Two-sided bounds on the ionization energies of cyclic Be₃

Be₃ is an equilateral triangle in the yz plane with a vertex on the z axis. It has Be–Be = 2.20 Å. Ĥ is the Coulomb Hamiltonian of 6 electrons (6 more are frozen) in 10 orbitals: 2a₁′² 2e′⁴ of Hartree–Fock (RHF) in cc-pVDZ, and the lowest 7 of the 9 virtual combinations closest to the ANO-RCC-MB space. Its rounded integrals define a finite-basis problem, not the continuum one. Energies are in eV, with totals counted from E(RHF) = −43.714 Eh. The Fock levels are 2a₁′ −13.02, 2e′ −6.91, 1a₂″ 0.44, 3a₁′ 0.95, 3e′ 1.76, 1e″ 4.81 and 1a₂′ 8.51. Percentages are uncertified weights of vectors in excitations i → a of the RHF determinant (only the largest are listed).

ψ is the lowest of 1294 ¹A₁ states (in C₂v). Bound the vertical ionization energies I₁ ≤ I₂ ≤ …, counted within each symmetry, to ²B₂ states of Be₃⁺ in the same orbitals, with trial spaces of up to n + 1 holes and n particles (1h, 2h1p, …) and sharp floors under higher levels. Bounds are rounded outwards. Widths are taken from the printed bounds; other table entries, intermediate steps and diagnostics use unrounded values.

As exceptions, the intervals for I + ε and comparisons between bounds come from the printed numbers. In the tables, the Ritz value θ₁ is an upper bound, and so is rounded up.

A converged Temple bound fixes ψ's energy at −2.7956. Counted from there, Ritz values θ_j are upper bounds on I_j. Let W be the Gram matrix of their residuals, with W₁₁ = σ₁². Let β_m be level m + 1, rounded down after an untimed diagonalization and proved by a Cholesky factorization, so that I_(m+1) ≥ β_m. If θ_m < β_m, the eigenvalues of the m×m matrix θ_j δ_jk − W_jk/√((β_m − θ_j)(β_m − θ_k)) are lower bounds on I₁ to I_m (Lehmann; Temple for m = 1).

²B₂ has 828 states, beginning with 82% 2e′ hole, 53% 2e′² → 3a₁′, 64% 2e′² → 3a₁′ and 71% 2e′² → 3e′, and β₁ = 9.59, β₂ = 9.65 and β₃ = 10.38. The bare 2e′ hole has θ = 6.914 + 2.796, and 25% of its variance is from 2h1p terms; its largest part is 20% 2e′³ → 3e′². At 5h4p, θ₁ = 7.669, θ₂ = 9.600, W₁₁ = 0.05198, W₂₂ = 0.1032 and |W₁₂| = 0. Temple gives I₁ ≥ 7.669 − 0.05198/(9.59 − 7.669) ≈ 7.64. For m = 2 the diagonal is 7.669 − 0.05198/1.981 = 7.64 and 9.600 − 0.1032/0.050 = 7.54, so I₁ ≥ 7.53 and I₂ ≥ 7.64.
space | size | ms | θ₁ | σ₁ | I₁ ≥ (m = 1) | I₁ ≥ (m = 2) | I₁ ≥ (m = 3) | I₂ without β₁
1h | 1 | 1 | 9.71 | 5.13 | – | – | – | –
2h1p | 19 | 4 | 9.12 | 4.18 | −27.42 | – | – | ≤ 11.40
3h2p | 122 | 5 | 7.87 | 1.89 | 5.78 | – | −264 | [−15.36, 10.07]
4h3p | 398 | 15 | 7.72 | 1.11 | 7.05 | – | 7.18 | [7.70, 9.65]
5h4p | 704 | 61 | 7.669 | 0.228 | 7.641 | 7.538 | 7.648 | [9.32, 9.60]
At 5h4p, m = 3 is 1.3 times as tight as Temple. At 3h2p, m = 3 is 130 times looser than Temple.

The best bounds, including those from β, compare with Koopmans' theorem (ε is the Fock level, as rounded) as follows, for the distinct tabulated levels enclosed to within 2 eV:
state | largest part | I | width/I | Koopmans' −ε | I + ε
1 ²B₂ | 82% 2e′ hole | [7.648, 7.669] | 0.27% | 6.91 | [0.738, 0.759]
2 ²B₂ | 53% 2e′² → 3a₁′ | [9.59, 9.60] | 0.10% | – | –